Bounds on Li₂H₂⁶⁺ (pair of crossed bonds R apart, R = 1.25 bohr) carried over from other molecules

Two electrons move in the continuum around fixed nuclei: the bonds Li(1)–Li(2) and H(1)–H(2) have length R and are perpendicular to each other and to the line between their midpoints, which are R apart, where R = 1.25. In atomic units Ĥ = h₁ + h₂ + 1/r₁₂, with h = −∇²/2 − 3/r_Li(1) − 3/r_Li(2) − 1/r_H(1) − 1/r_H(2). Energies omit the nuclear repulsion, 1/1.25 + 9/1.25 + 4·3/1.531 ≈ 15.838. The point group is C2v, with Li(1) at (0.63, 0, −0.31), Li(2) at (−0.63, 0, −0.31), H(1) at (0, 0.63, 0.94) and H(2) at (0, −0.63, 0.94). How well do certified results for other charges and sizes bound the energy E of its lowest singlet and triplet, with no new integral?

Bounds are rounded outwards (lower ones down, upper ones up), with L/κ and its weighted sum rounded down and the cost of missing charge up. Percentages come from the printed numbers.

Let another molecule have the certified lower bound L, and fit on some of these centres when enlarged κ times. Scaling gives κT − ΣZ/r + 1/r₁₂ ≥ L/κ with its charges Z, where T is the kinetic energy. Averaging over equivalent placings shares those charges out. From a library of solved molecules of comparable charge and size, a linear program picks some, with weights w that use no more repulsion than Ĥ has (Σw ≤ 1), and leave a share t = 1 − Σwκ ≥ 0 of T. If charges totalling z are missing once w is rounded down, they and tT are bounded like a hydrogenic atom, which costs z²/t for singlets and 5z²/(8t) for triplets. Then E is at least Σ wL/κ less that cost. Each row names a molecule, its charges and the centres that it is put on, and κ is the first two centres' distance here over that in the molecule (rounded up if irrational). The linear program is run with molecules of up to two, three and then four centres, and a run is left out if it closes under a tenth of the remaining gap to the direct upper bound below.

singlets of diatomics | L | κ | Z at Li(1) | Z at H(1) | L/κ | w
Li₂⁴⁺ (3, 3) on Li(1), Li(2) | −11.539 | 1.25/2 = 0.625 | 3 | 0 | −18.463 | 0.033
Li₂⁴⁺ (3, 3) on Li(1), H(1) | −11.539 | 1.530931/2 ≈ 0.76547 | 1.5 | 1.5 | −15.075 | 0.466
B₂⁸⁺ (5, 5) on Li(1), H(1) | −32.327 | 1.530931/1.25 ≈ 1.22475 | 2.5 | 2.5 | −26.395 | 0.12
B₂⁸⁺ (5, 5) on Li(1), Li(2) | −34.558 | 1.25/1 = 1.25 | 5 | 0 | −27.647 | 0.379
weighted sum |  | 0.99805402 | 2.993 | 0.999 | −21.2799 | 0.998

With z = 2·0.007 + 2·0.001 and t = 0.00194598, E ≥ −21.2799 − 0.1316 = −21.4115.

singlets of up to four centres | L | κ | Z at Li(1) | Z at H(1) | L/κ | w
He₂H₂⁴⁺ (2, 2, 1, 1) on Li(1), Li(2), H(1), H(2) | −8.692 | 1.25/1.5 = 5/6 | 2 | 1 | −10.431 | 0.25
He₄⁶⁺ (2, 2, 2, 2) on Li(1), Li(2), H(1), H(2) | −13.410 | 1.25/1.25 = 1 | 2 | 2 | −13.410 | 0.375
Be₂⁶⁺ (4, 4) on Li(1), Li(2) | −20.757 | 1.25/1.5 = 5/6 | 4 | 0 | −24.909 | 0.125
B₂⁸⁺ (5, 5) on Li(1), Li(2) | −34.558 | 1.25/1 = 1.25 | 5 | 0 | −27.647 | 0.25
weighted sum |  | 1 | 3 | 1 | −17.6619 | 1

No charge is missing, so E ≥ −17.6619. From above, the library's best singlet trial function for this shape, that of He₂H₂⁴⁺ (2, 2, 1, 1) on Li(1), Li(2), H(1), H(2), with κ = 5/6, has T ≤ 3.322, 1/r₁₂ ≤ 0.856 and Σ1/r ≥ 2.587 at Li(1)/Li(2) and 1.258 at H(1)/H(2), so E ≤ 3.322/(5/6)² + (0.856 − 6·2.587 − 2·1.258)/(5/6) ≤ −15.834.

triplets of diatomics | L | κ | Z at Li(1) | Z at H(1) | L/κ | w
Li₂⁴⁺ (3, 3) on Li(1), Li(2) | −11.508 | 1.25/2 = 0.625 | 3 | 0 | −18.413 | 0.033
Li₂⁴⁺ (3, 3) on Li(1), H(1) | −11.508 | 1.530931/2 ≈ 0.76547 | 1.5 | 1.5 | −15.034 | 0.466
B₂⁸⁺ (5, 5) on Li(1), H(1) | −32.235 | 1.530931/1.25 ≈ 1.22475 | 2.5 | 2.5 | −26.320 | 0.12
B₂⁸⁺ (5, 5) on Li(1), Li(2) | −34.001 | 1.25/1 = 1.25 | 5 | 0 | −27.201 | 0.379
weighted sum |  | 0.99805402 | 2.993 | 0.999 | −21.0811 | 0.998

With z = 2·0.007 + 2·0.001 and t = 0.00194598, E ≥ −21.0811 − 0.0823 = −21.1634.

triplets of up to four centres | L | κ | Z at Li(1) | Z at H(1) | L/κ | w
He₂H₂⁴⁺ (2, 2, 1, 1) on Li(1), Li(2), H(1), H(2) | −8.047 | 1.25/1.5 = 5/6 | 2 | 1 | −9.657 | 0.25
He₄⁶⁺ (2, 2, 2, 2) on Li(1), Li(2), H(1), H(2) | −12.411 | 1.25/1.25 = 1 | 2 | 2 | −12.411 | 0.375
Be₂⁶⁺ (4, 4) on Li(1), Li(2) | −20.686 | 1.25/1.5 = 5/6 | 4 | 0 | −24.824 | 0.125
B₂⁸⁺ (5, 5) on Li(1), Li(2) | −34.001 | 1.25/1 = 1.25 | 5 | 0 | −27.201 | 0.25
weighted sum |  | 1 | 3 | 1 | −16.9717 | 1

No charge is missing, so E ≥ −16.9717. From above, the library's best triplet trial function for this shape, that of He₂H₂⁴⁺ (2, 2, 1, 1) on Li(1), Li(2), H(1), H(2), with κ = 5/6, has T ≤ 4.585, 1/r₁₂ ≤ 0.631 and Σ1/r ≥ 2.736 at Li(1)/Li(2) and 1.158 at H(1)/H(2), so E ≤ 4.585/(5/6)² + (0.631 − 6·2.736 − 2·1.158)/(5/6) ≤ −15.118.

Solving this system directly shows the losses. In brackets is each bound's distance from the direct upper bound, relative to the ionization energy (the ion's ground energy, from a separate trial function, less this level's upper bound: −8.747 + 16.240 = 7.493 for ¹A₁, −8.747 + 15.511 = 6.764 for ³B₁):

spin | direct enclosure | direct, without electron repulsion | carried lower bounds | carried upper bound
singlet | [−16.2401475, −16.2401197] | −17.514 (17%) | −21.4115 (69%), −17.6619 (19%) | −15.834 (5.4%)
triplet | [−15.51148549, −15.51147700] | −16.355 (12%) | −21.1634 (84%), −16.9717 (22%) | −15.118 (5.8%)